A tetromino in the magnetic field B = 5

· ■ ·
■ ■ ■

These unit squares have the origin at the picture's lower left corner. Bound the lowest eigenvalue λ₁ of the continuum (−i∇ − A)², with curl A = B and hard walls.

Bounds, including that on |A|, are rounded outwards (lower ones down, upper ones up). Percentages come from the printed bounds.

The flux is 5×4/2π = 3.18 quanta. Take A = B(−0.6y + 0.5, 0.4x − 0.6).

hull corner | A/B | squared
(0, 0) | (0.5, −0.6) | 0.61
(3, 0) | (0.5, 0.6) | 0.61
(3, 1) | (−0.1, 0.6) | 0.37
(2, 2) | (−0.7, 0.2) | 0.53
(1, 2) | (−0.7, −0.2) | 0.53
(0, 1) | (−0.1, −0.6) | 0.37

So |A| ≤ 0.782B, and by the triangle inequality no √λₙ moves faster than 0.782 per unit of B. If the bound so carried for level n exceeds Ritz value n − 1, Lehmann–Goerisch restores tight lower bounds below n. Each step thus spends at least one level. At B = 0, where Lehmann–Goerisch starts the chain from Liu's bound on a higher level, 8.1647 ≤ λ₁ ≤ 8.1659. Each row carries one bound to the next field, checks it against the Ritz value below it, and encloses λ₁ there.

at the old B | new B | carried bound | Ritz | λ₁
λ₂₀ ≥ 84.59 | 0.05 | (√84.59 − 0.0391)² ≥ 83.87 | λ₁₉ ≤ 79.93 | 8.164 to 8.166
λ₁₈ ≥ 77.70 | 0.4 | (√77.70 − 0.2737)² ≥ 72.94 | λ₁₇ ≤ 70.84 | 8.170 to 8.172
λ₁₇ ≥ 70.14 | 0.5 | (√70.14 − 0.0782)² ≥ 68.83 | λ₁₆ ≤ 66.36 | 8.174 to 8.176
λ₁₅ ≥ 64.32 | 0.55 | (√64.32 − 0.0391)² ≥ 63.69 | λ₁₄ ≤ 62.37 | 8.176 to 8.178
λ₁₄ ≥ 61.83 | 1.1 | (√61.83 − 0.4301)² ≥ 55.25 | λ₁₃ ≤ 54.20 | 8.210 to 8.213
λ₁₃ ≥ 53.75 | 1.4 | (√53.75 − 0.2346)² ≥ 50.36 | λ₁₂ ≤ 49.95 | 8.239 to 8.242
λ₁₁ ≥ 48.59 | 1.6 | (√48.59 − 0.1564)² ≥ 46.43 | λ₁₀ ≤ 46.07 | 8.262 to 8.265
λ₁₀ ≥ 45.89 | 1.8 | (√45.89 − 0.1564)² ≥ 43.79 | λ₉ ≤ 43.38 | 8.288 to 8.291
λ₉ ≥ 43.21 | 2.05 | (√43.21 − 0.1955)² ≥ 40.67 | λ₈ ≤ 40.17 | 8.325 to 8.328
λ₈ ≥ 39.77 | 2.35 | (√39.77 − 0.2346)² ≥ 36.86 | λ₇ ≤ 36.55 | 8.376 to 8.378
λ₇ ≥ 36.22 | 3.05 | (√36.22 − 0.5474)² ≥ 29.93 | λ₆ ≤ 29.80 | 8.520 to 8.522
λ₆ ≥ 29.50 | 3.45 | (√29.50 − 0.3128)² ≥ 26.19 | λ₅ ≤ 25.95 | 8.618 to 8.621
λ₅ ≥ 25.78 | 4.25 | (√25.78 − 0.6256)² ≥ 19.81 | λ₄ ≤ 19.73 | 8.850 to 8.853
λ₄ ≥ 19.66 | 4.75 | (√19.66 − 0.391)² ≥ 16.34 | λ₃ ≤ 16.00 | 9.018 to 9.022
λ₃ ≥ 15.98 | 5 | (√15.98 − 0.1955)² ≥ 14.45 | λ₂ ≤ 13.78 | 9.1089 to 9.1120

After 15 steps with 931 quintic functions (5.9 s), 9.1089 ≤ λ₁ ≤ 9.1120, a width of 0.33% of the magnetic shift, which is about 9.1120 − 8.1647 = 0.9473. Also 13.75 ≤ λ₂ ≤ 13.78. The Landau bound λ₁ ≥ B reaches 55% of λ₁, and the diamagnetic bound, which is the field-free 8.1647, reaches 90%. Uncertified, the field-free state has the position covariance C ≈ [0.151, 0; 0, 0.0921], so its shift B² det C/tr C ≈ 1.43 in the best linear gauge is 1.51 times the true one.